Delsarte–Yudin bounds for 121 particles on the sphere S⁴ with the logarithmic repulsion −ln r

N = 121 classical particles lie on the unit sphere in ℝ⁵, and r is the chord between two. The energy E sums −ln r over all 7260 pairs, and E₀ is its minimum.

Bounds are rounded outwards (lower ones down, upper ones up). Gaps come from the printed bounds, and shares of the gap are rounded so that they add up.

With t = x·y = 1 − r²/2, a pair has f(t) = −½ ln(2 − 2t). The zonal polynomials of S⁴ are P₁ = t, P₂ = (5t² − 1)/4, P₃ = (7t³ − 3t)/4, P₄ = (21t⁴ − 14t² + 1)/8, P₅ = (33t⁵ − 30t³ + 5t)/8, P₆ = (429t⁶ − 495t⁴ + 135t² − 5)/64, P₇ = (715t⁷ − 1001t⁵ + 385t³ − 35t)/64, … By the addition theorem, each structure factor S_k = 1 + (2/121) Σ_pairs P_k(t) is a sum of squares. For h = Σ c_k P_k,
E = 7320.5 c₀ − 60.5 h(1) + Σ_pairs (f − h) + 60.5 Σ_(k≥1) c_k S_k,
so E₀ ≥ 7320.5 c₀ − 60.5 h(1) if h ≤ f and c₁, c₂, … ≥ 0.

Where should h touch f? The uniform moments are ⟨t^j⟩ = 0, 1/5, 0, 3/35, 0, 1/21, 0, 1/33, 0, … If S₁ to S_m vanished, a particle's 120 partners would have Σ t^j = 121⟨t^j⟩ − 1 = −1, 116/5, −1, 328/35, −1, 100/21, −1, 8/3, −1, … up to j = m. Rule m, the Gauss or Radau quadrature for these sums, puts w partners at each root t of a polynomial. As f's derivatives are nonnegative, its Hermite interpolant there is an h ≤ f. Each has c_k ≥ 0, and proves E₀ ≥ 60.5 Σ w f. The last column is the rule's own 1 + Σ w P_(m+1)(t), which no real configuration can make negative. All entries are calculated from the unrounded t and w.
m | polynomial | t (w) | f(t) | lower bound | S_(m+1)
1 | 120t + 1 | −0.008 (120) | −0.3507 | −2547 | −29
2 | (t + 1)(595t − 111) | −1 (19.71), 0.187 (100.29) | −0.6931, −0.2433 | −2303 | −32
3 | 575t² + 20t − 111 | −0.457 (58.76), 0.422 (61.24) | −0.5348, −0.07221 | −2168.9 | −13
4 | (t + 1)(777t² − 182t − 111) | −1 (5.76), −0.279 (68), 0.513 (46.23) | −0.6931, −0.4694, 0.01298 | −2136.9 | −13
5 | 707t³ + 70t² − 283t − 10 | −0.667 (26.43), −0.035 (62.37), 0.603 (31.2) | −0.6021, −0.3638, 0.1157 | −2117.20 | −6.2
6 | (t + 1)(1911t³ − 357t² − 637t + 51) | −1 (2.17), −0.533 (36.36), 0.078 (56.3), 0.642 (25.17) | −0.6931, −0.5601, −0.3059, 0.1664 | −2111.73 | −5.5
7 | 1491t⁴ + 420t³ − 854t² − 140t + 51 | −0.788 (11.83), −0.349 (40.74), 0.186 (46.72), 0.669 (20.71) | −0.6370, −0.4964, −0.2438, 0.2069 | −2109.14 | −1.4
8 | (t + 1)(1683t⁴ + 228t³ − 918t² − 76t + 51) | −1 (0.67), −0.723 (15.33), −0.296 (40.15), 0.210 (43.92), 0.674 (19.93) | −0.6931, −0.6187, −0.4763, −0.2288, 0.2140 | −2108.846 | 2.5
At m = 9, 528t⁵ + 1155t⁴ − 60t³ − 630t² − 60t + 35 has a root outside (−1, 1). Rule 8 has S₁₀ = 6.6, S₁₁ = −2.2, S₁₂ = −1.6, S₁₃ = 1.3, S₁₄ = 1.9.

For an explicit h of degree 6, round the nodes to −1, −0.5, −0.5, 0.1, 0.1, 0.6, 0.6 (doubled where h is tangent). Calculated unrounded and shown to 6 decimals, f's divided differences are
order 0: −0.693147, −0.549306, −0.549306, −0.293893, −0.293893, 0.111572, 0.111572
order 1: 0.287682, 0.333333, 0.425688, 0.555556, 0.81093, 1.25
order 2: 0.091303, 0.153924, 0.216446, 0.510749, 0.87814
order 3: 0.056929, 0.104202, 0.267549, 0.73478
order 4: 0.042976, 0.148497, 0.424756
order 5: 0.065951, 0.251145
order 6: 0.115747
h = −0.693147 + 0.287682(t + 1) + 0.091303(t + 1)(t + 0.5) + 0.056929(t + 1)(t + 0.5)² + 0.042976(t + 1)(t + 0.5)²(t − 0.1) + 0.065951(t + 1)(t + 0.5)²(t − 0.1)² + 0.115747(t + 1)(t + 0.5)²(t − 0.1)²(t − 0.6)
= −0.346665 + 0.50159t + 0.245875t² + 0.13789t³ + 0.136222t⁴ + 0.204847t⁵ + 0.115747t⁶
= −0.280302 + 0.609458 P₁ + 0.311441 P₂ + 0.185208 P₃ + 0.102772 P₄ + 0.04966 P₅ + 0.017268 P₆.
Here f − h = (t + 1)(t + 0.5)²(t − 0.1)²(t − 0.6)² f⁽⁷⁾(ξ)/5040 ≥ 0, h(1) = 0.995505 and E₀ ≥ −2112.2.

Rule 8 violates S₁₁ ≥ 0. Linear programs go further, with h ≤ f proved in interval arithmetic.
degree | k > 8 held at S_k ≈ 0 | nearest shells t (w) with w ≥ 0.01, uncertified | lower bound | next S_k ≤ −0.002 (k ≤ 26) | seconds
11 | 11 | −0.279 (38.91), 0.214 (43.21), 0.675 (19.82) | −2108.818 | S₁₂ = −3.2 | 0.05
12 | 11, 12 | −0.172 (27.25), 0.232 (39.87), 0.676 (19.49) | −2108.749 | S₁₃ = −1.7 | 0.05
13 | 11, 12, 13 | −0.062 (21.64), 0.25 (35.61), 0.678 (19.25) | −2108.709 | S₁₄ = −0.26 | 0.05
14 | 11, 12, 13, 14 | −0.047 (21.25), 0.252 (34.92), 0.678 (19.22) | −2108.705 | S₁₇ = −0.39 | 0.05
26 | 11, 12, 13, 14, 17, 21 | −0.041 (20.88), 0.253 (34.73), 0.678 (19.22) | −2108.705 | – | 0.08

The best of 502 numerical descents has, numerically, 83 kinds of site, with t from −0.926 to 0.767. Its verified energy gives −2108.705 ≤ E₀ ≤ −2108.088. Random positions average −2007.2, so the correlation energy (the amount that the upper bound saves) is 100.9. Relative to the correlation energy, the gap is 435% at degree 1, 193% at 2, 60% at 3, 29% at 4, 9.0% at 5, 3.6% at 6, 1.0% at 7, 0.75% at 8, 0.72% at 11, 0.66% at 12, 0.62% at 13, 0.61% at 14 and 0.61% at 26.

Of the remaining gap of 0.617, Σ (f − h) supplies 41.3% (all shares are uncertified, and from unrounded values). Here the trial's pairs are assigned to the relaxed optimum's nearest shell in t:
r | partners, relaxed | partners, trial | share of gap
0.803 | 19.2 | 19.98 | 35.4%
1.222 | 34.7 | 34 | 5.6%
1.443 | 20.9 | 21.37 | 0.3%
1.649 | 26.6 | 18.41 | under 0.1%
1.704 | 5.27 | 13.79 | under 0.1%
1.843 | 8.52 | 6.74 | under 0.1%
1.918 | 4.38 | 5.12 | under 0.1%
1.966 | 0.42 | 0.58 | under 0.1%
The S_k supply 58.7%, with 8.0% from those that the next table leaves out. Forbidding P_k at degree 26 adds the last column to the relative gap. A 0 means zero within the solvers' tolerance.
k | c_k | relaxed S_k | trial S_k | share of gap | loss
1 | 0.615 | 0 | 0 | 0% | 1900%
2 | 0.326 | 0 | 1.5×10⁻⁵ | under 0.1% | 362%
6 | 0.0403 | 0 | 0.012 | 4.6% | 7.5%
7 | 0.0165 | 0 | 0.073 | 11.9% | 2.3%
8 | 0.00415 | 0 | 0.61 | 24.9% | 0.028%
9 | 0 | 3.8 | 3.4 | 0% | 0
10 | 0 | 3.2 | 1.9 | 0% | 0
11 | 0.000954 | 0 | 0.41 | 3.8% | 0.066%
12 | 0.00119 | 0 | 0.47 | 5.5% | 0.11%

No slack term can exceed the gap, so a ground state has every r ≥ 0.18 (by interval bounds on the last f − h; the trial's least is 0.683) and S₁ ≤ 0.617/(60.5c₁) ≤ 0.017, or |Σx| ≤ 1.5.